Random pinning in a harmonic checkerboard lattice: the zero-point energy

Atoms of mass 1 on the infinite checkerboard lattice (a square lattice with both diagonals in every second square) have one displacement x each. A site has 4 square bonds and 2 diagonal bonds. A bond costs ½K(x_i − x_j)², with K = 1 (square) and 2 (diagonal), and each site has a tether x². Independently, with probability 1/5, each tether has its stiffness multiplied by 9.
Bound the quantum ground-state energy per atom, e, with ħ = 1.

Bounds and ranges, including those in percent, are rounded outwards (lower ends down, upper ends up). Gaps and other percentages come from the printed bounds.

Let ξ = 1 or 9 be the factor on a tether's stiffness, so that ξ_k = ⟨ξᵏ⟩ = 2.6, 17, 146.6, 1313. With D the force-constant matrix in mass-weighted coordinates, e = ½ tr √D per atom. This is 1.551945 to 1.551946 if every ξ = 1, and 2.543561 to 2.543562 if every ξ = 9. It is jointly concave in the ξ's and, as a trace norm, jointly convex in their square roots. By Jensen's inequality, the uniform crystal with ξ = 2.6 gives e ≤ 1.7989, and that with ξ = 1.96 = ⟨√ξ⟩² gives e ≥ 1.7050. Raising one ξ lowers D^(−1/2), and with it the slope of e in any other, so e is also concave in the probability. Two pure domains thus give e ≥ 4/5 × 1.551945 + 1/5 × 2.543561 ≥ 1.7502.

At most μ₀ = 1 mode per atom can have ω > 0. The moments μ_k = tr Dᵏ per atom are sums over closed walks on the atoms. Staying has the weight (8 + 2ξ)/m, and stepping along a bond −K/m. Using one tether j times brings a factor ξ_j:
μ₁ = 8 + 2ξ₁ = 13.2
μ₂ = 76 + 32ξ₁ + 4ξ₂ = 227.2
μ₃ = 776 + 456ξ₁ + 96ξ₂ + 8ξ₃ = 4766.4
μ₄ = 8228 + 6208ξ₁ + 1728ξ₂ + 96ξ₁² + 256ξ₃ + 16ξ₄ = 112931.36

Now 2e sums ω over the modes, and μ_k sums ω²ᵏ. By Hölder's inequality, e ≤ ½√(μ₀μ₁) ≤ 1.8166 and e ≥ ½√(μ₁³/μ₂) ≥ 1.5908. Polynomials that are nonnegative for ω ≥ 0 and have no odd power beyond ω, summed over the modes, do better:
(ω − 3)²(ω − 5)²(ω² + 16ω + 79) = ω⁶ − 83ω⁴ + 3811ω² − 15360ω + 17775 ≥ 0, so 30720e ≤ 17775μ₀ + 3811μ₁ − 83μ₂ + μ₃, or e ≤ 1.7575.
ω(ω − 3)²(ω − 5)²(79ω³ + 1264ω² + 7201ω + 15360) = 79ω⁸ − 5597ω⁶ + 145549ω⁴ − 2066175ω² + 3456000ω ≥ 0, so 6912000e ≥ 2066175μ₁ − 145549μ₂ + 5597μ₃ − 79μ₄, or e ≥ 1.7304.

Such polynomials with n double roots need the moments up to μ_2n, and the best roots are Gauss nodes. The moments are exact, from an expansion in the fluctuations of ξ with the listed number of terms.
n | μ_2n/μ_(2n−1) | terms | e ≥ | e ≤ | gap/upper bound | seconds from n − 1 to n
2 | 23.7 | 36 | 1.7327 | 1.7574 | 1.4% | 0.002
3 | 26.2 | 134 | 1.7483 | 1.7528 | 0.26% | 0.003
4 | 26.8 | 488 | 1.75125 | 1.75242 | 0.067% | 0.004
5 | 27.1 | 1712 | 1.752065 | 1.752304 | 0.014% | 0.009
6 | 27.2 | 5869 | 1.752213 | 1.752292 | 0.0045% | 0.03
8 | 27.4 | 65924 | 1.752281 | 1.752288 | 0.00040% | 0.3
In all, 1.752281 ≤ e ≤ 1.752288.

The random mixture lies 0.114% to 0.116% above two pure domains. At other probabilities, with n = 10:
probability | μ₁ | μ₂ | e ≥ | e ≤ | excess over domains
0.1 | 11.6 | 169.6 | 1.652270 | 1.652271 | 0.070% to 0.071%
0.25 | 14 | 256 | 1.802186 | 1.802188 | 0.129% to 0.130%
0.5 | 18 | 400 | 2.050706 | 2.050707 | 0.144% to 0.145%
0.75 | 22 | 544 | 2.297768 | 2.297769 | 0.091% to 0.092%
0.9 | 24.4 | 630.4 | 2.445386 | 2.445387 | 0.040% to 0.041%